Consistent marginals for a spin-½ chain with XXX, YZY and ZZ terms

Each site n ∈ ℤ has a spin ½, with Pauli matrices Xₙ, Yₙ, Zₙ, and

H = Σₙ [−XₙXₙ₊₁Xₙ₊₂ − 0.75 YₙZₙ₊₁Yₙ₊₂ − ZₙZₙ₊₁].

Bound the ground-state energy per site, e, by requiring a cluster's density matrix to look translation invariant.

Gaps and percentages come from the printed, rounded numbers, unless stated otherwise.

On sites 1, 2, 3, sharing each term equally among its copies gives

K = −X₁X₂X₃ − (3/4) Y₁Z₂Y₃ − (1/2) (Z₁Z₂ + Z₂Z₃),

whose translates add up to H. The lowest of the 8 levels of K is −√73/4 ≈ −2.136001. So e ≥ −2.13601 (bounds are verified and rounded outwards). Averaged over translations, the true state has the same reduced density matrix (marginal) on sites 1, 2 and on 2, 3, and minimizing ⟨K⟩ under that condition raises the bound to −2.0586. To see what matters, each row below requires one more operator to have the same mean on all its copies in the cluster. Each was picked for its gain and simplicity, from up to 13 tried at that step.

operator | copies' means in the previous optimal density matrix | e ≥ | part of the full gain so far
ZₙXₙ₊₁ | 0.35, 0.00 | −2.0788 | 74%
XₙZₙ₊₁ | 0.00, 0.20 | −2.0590 | 99.5%

The multipliers of these conditions add terms that cancel between translates. Rounded, they give the certificate

K′ = −X₁X₂X₃ − 0.75 Y₁Z₂Y₃ − 0.5 Z₁Z₂ − 0.5 Z₂Z₃ + 0.25 Z₁X₂ − 0.25 Z₂X₃ − 0.25 X₁Z₂ + 0.25 X₂Z₃.

The lowest of the 8 levels of K′ is −2.0623. So e ≥ −2.0623. The last row's −2.0590 uses the multipliers before rounding, and the full −2.0586 uses all the conditions, in separate certificates.

On sites 1…4, equal shares give −1.692, and equal marginals on 1, 2, 3 and on 2, 3, 4 give −1.553.

operator | copies' means in the previous optimal density matrix | e ≥ | part of the full gain so far | lost if only this row is dropped (from unrounded values)
ZₙZₙ₊₁ | 0.52, 0.87, 0.52 | −1.601 | 65% | 64%
ZₙZₙ₊₁Xₙ₊₂ | 0.00, −0.62 | −1.590 | 73% | 4%
YₙYₙ₊₁ | 0.46, 0.26, −0.22 | −1.582 | 79% | 8%
Zₙ | −0.44, −0.29, −0.22, −0.34 | −1.572 | 86% | 5%
XₙZₙ₊₁ | 0.01, 0.08, −0.07 | −1.570 | 88% | 2%
XₙZₙ₊₁Zₙ₊₂ | −0.29, −0.11 | −1.565 | 91% | 4%

Rounded, the multipliers of these conditions give

K″ = −0.5 X₁X₂X₃ − 0.5 X₂X₃X₄ − 0.375 Y₁Z₂Y₃ − 0.375 Y₂Z₃Y₄ − 0.51 Z₁Z₂ − 0.005 Z₂Z₃ − 0.485 Z₃Z₄ + 0.065 Z₁Z₂X₃ − 0.065 Z₂Z₃X₄ + 0.045 Y₁Y₂ − 0.1 Y₂Y₃ + 0.055 Y₃Y₄ − 0.04 Z₁ + 0.03 Z₂ + 0.05 Z₃ − 0.04 Z₄ − 0.06 X₁Z₂ + 0.06 X₂Z₃ − 0.065 X₁Z₂Z₃ + 0.065 X₂Z₃Z₄.

The lowest of the 16 levels of K″ is −1.5676. So e ≥ −1.568. The last row's −1.565 uses the multipliers before rounding, and the full −1.553 uses all the conditions, in separate certificates.

Matrix-product states of bond dimension χ give e ≤ −1.299 (χ = 2), −1.343 (χ = 4), −1.356 (χ = 8), −1.359 (χ = 16) and −1.360 (χ = 32). The best product state found has −1.000, so the correlation energy is about 0.360. The table's three lower bounds impose no condition, equal means for the terms of H, and equal marginals. The gap from the third to −1.360 is given relative to the correlation energy.

cluster | states | no condition | terms of H | marginals | gap | time
1, 2, 3 | 8 | −2.13601 | −2.13601 | −2.0586 | 194% | 0.3 s
1…4 | 16 | −1.692 | −1.601 | −1.553 | 54% | 0.02 s
1…5 | 32 | −1.575 | −1.558 | −1.491 | 36% | 0.03 s
1…6 | 64 | −1.576 | −1.516 | −1.489 | 36% | 0.1 s
1…7 | 128 | −1.508 | −1.453 | −1.410 | 14% | 2 s

Hence −1.410 ≤ e ≤ −1.360. The lower bound comes from the marginals on sites 1…7, by a separate certificate that is not printed. On sites 1…7, operators outside H close 46% of the gap left at −1.453.

uncertified mean | optimum on 3 spins | on 7 | trial state
XₙXₙ₊₁Xₙ₊₂ | 0.964 | 0.644 | 0.624
YₙZₙ₊₁Yₙ₊₂ | 0.163 | 0.242 | 0.251
ZₙZₙ₊₁ | 0.973 | 0.583 | 0.548
ZₙXₙ₊₁ | 0.152 | 0.076 | 0.098
XₙZₙ₊₁ | 0.152 | 0.076 | 0.098

The optimum has entropy under 0.01 bits on sites 1, 2, 3 but 1.00 on 1, 2, a drop that no translation-invariant state can have. On 1…7 the drop is 0.26 bits.

With coefficient g on O = ZₙZₙ₊₁, equal marginals within sites 1…6 and freshly optimized trial states with χ ≤ 16 give:

g | e ≥ | e ≤ | product state | gap | ⟨O⟩ at the optimum | in the trial state
−0.25 | −1.261 | −1.115 | −1.000 | 127% | 0.082 | 0.120
−0.5 | −1.294 | −1.161 | −1.000 | 83% | 0.190 | 0.248
−1 | −1.489 | −1.359 | −1.000 | 36% | 0.607 | 0.549
−1.5 | −1.850 | −1.721 | −1.500 | 58% | 0.800 | 0.841
−2 | −2.271 | −2.163 | −2.000 | 66% | 0.877 | 0.915